Testing a trial state with one node for a linear rotor in an axial field

(a) A linear rotor has H = L² + V with V = cos θ − cos²θ, in units of its rotational constant. E₀ < E₁ < … are its levels with L_z = 2. Writing ψ = f(θ) sin²θ e^(2iϕ) turns H into −∇² + V on f, where ∇²f = f″ + 5f′ cot θ, with weight sin⁵θ, and V gains the constant 6. With c = cos θ ∈ [−1, 1] and the constant 6 included, V = −c² + c + 6. The state f = 1/3 + c has as many nodes as the eigenfunction of E₁, and mean energy C. Prove or refute the claim E₁ ≤ C.
(b) As in (a), with V = 4 cos θ − cos²θ (which becomes −c² + 4c + 6) and f = 2/5 + c.

Bounds are rounded outwards (lower ones down, upper ones up), and C is rounded towards E₁. Gaps and percentages come from the rounded numbers as printed.

(a) The variational principle covers the trial state only if it is orthogonal to the exact lowest state. Here f′ = −sin θ. Averaging over the normalized measure, ⟨cⁿ⁺²⟩/⟨cⁿ⟩ = (n + 1)/(n + 7) and odd moments vanish, so ⟨c²⟩ = 1/7 and ⟨c⁴⟩ = 1/21. Then
  norm = ⟨c² + 2c/3 + 1/9⟩ = 1/7 + 1/9 = 16/63
  kinetic = ⟨−c² + 1⟩ = −1/7 + 1 = 6/7
  potential = ⟨−c⁴ + c³/3 + 59c²/9 + 37c/9 + 2/3⟩ = −1/21 + 59/63 + 2/3 = 14/9
so C = (6/7 + 14/9)/(16/63) = 19/2 = 9.5.

Without V, level n is n(n + 5). Since
  V − 4 = −c² + c + 2 = (c + 1)(2 − c) ≥ 0
min–max gives E₁ ≥ 6 + 4 = 10. That exceeds C, so the claim is false.

A second Ritz value is always an upper bound. Take φ = 1 and the orthogonal χ = c. Matrix elements are taken as (g, Hh) = ∫(g′h′ + Vgh). Averaging over the normalized measure, ⟨cⁿ⁺²⟩/⟨cⁿ⟩ = (n + 1)/(n + 7) and odd moments vanish, so ⟨c²⟩ = 1/7 and ⟨c⁴⟩ = 1/21. Then
  (φ, Hφ) = ⟨−c² + c + 6⟩ = −1/7 + 6 = 41/7
  (φ, Hχ) = ⟨−c³ + c² + 6c⟩ = 1/7
  (χ, Hχ) = ⟨−c⁴ + c³ + 5c² + 1⟩ = −1/21 + 5/7 + 1 = 5/3
  ‖χ‖² = ⟨c²⟩ = 1/7
The Ritz values solve (E − 41/7)(E − 35/3) = 1/7, so E₀ ≤ 184/21 − √((61/21)² + 1/7) < 5.833 and E₁ ≤ 184/21 + √((61/21)² + 1/7) < 11.692.

So 10.000 ≤ E₁ ≤ 11.692, a gap of 29% of the spacing E₁ − E₀ (5.84). Numerically (uncertified) E₁ ≈ 11.6656. On the same scale the lower bound misses it by 29%, and the upper by 0.45%.

(b) Here f′ = −sin θ. Averaging over the normalized measure, ⟨cⁿ⁺²⟩/⟨cⁿ⟩ = (n + 1)/(n + 7) and odd moments vanish, so ⟨c²⟩ = 1/7 and ⟨c⁴⟩ = 1/21. Then
  norm = ⟨c² + 4c/5 + 4/25⟩ = 1/7 + 4/25 = 53/175
  kinetic = ⟨−c² + 1⟩ = −1/7 + 1 = 6/7
  potential = ⟨−c⁴ + 16c³/5 + 226c²/25 + 136c/25 + 24/25⟩ = −1/21 + 226/175 + 24/25 = 1157/525
so C = (6/7 + 1157/525)/(53/175) = 1607/159 < 10.11.

Let ξ = P exp(−∫W dθ) have one node in 0 < θ < π. States that vanish at ξ's node form a subspace of codimension one, on which Barta's argument works on each side, so E₁ ≥ inf U with U = Hξ/ξ = V + div W − W² + (2WP′ − ∇²P)/P and div W = W′ + 5W cot θ. W is chosen to cancel the pole, and primes mean d/dθ. Take P = c + 1/6 and W = −(18/35) sin θ. Then
  2WP′ − ∇²P = −36c²/35 + 6c + 36/35 = (216/35 − 36c/35)(c + 1/6)
  V + div W − W² = −901c²/1225 + 32c/35 + 7026/1225
  U = −901c²/1225 − 4c/35 + 14586/1225
  U − 387/35 = −901c²/1225 − 4c/35 + 1041/1225 = (1 − c)(901c/1225 + 1041/1225) ≥ 0
so E₁ ≥ 387/35 > 11.05. That exceeds C, so the claim is false.

Take φ = 1 and the orthogonal χ = c. Averaging over the normalized measure, ⟨cⁿ⁺²⟩/⟨cⁿ⟩ = (n + 1)/(n + 7) and odd moments vanish, so ⟨c²⟩ = 1/7 and ⟨c⁴⟩ = 1/21. Then
  (φ, Hφ) = ⟨−c² + 4c + 6⟩ = −1/7 + 6 = 41/7
  (φ, Hχ) = ⟨−c³ + 4c² + 6c⟩ = 4/7
  (χ, Hχ) = ⟨−c⁴ + 4c³ + 5c² + 1⟩ = −1/21 + 5/7 + 1 = 5/3
  ‖χ‖² = ⟨c²⟩ = 1/7
The Ritz values solve (E − 41/7)(E − 35/3) = 16/7, so E₀ ≤ 184/21 − √((61/21)² + 16/7) < 5.49 and E₁ ≤ 184/21 + √((61/21)² + 16/7) < 12.04.

So 11.05 ≤ E₁ ≤ 12.04, a gap of 16% of the spacing E₁ − E₀ (6.21). Numerically (uncertified) E₁ ≈ 11.673. On the same scale the lower bound misses it by 10%, and the upper by 5.9%.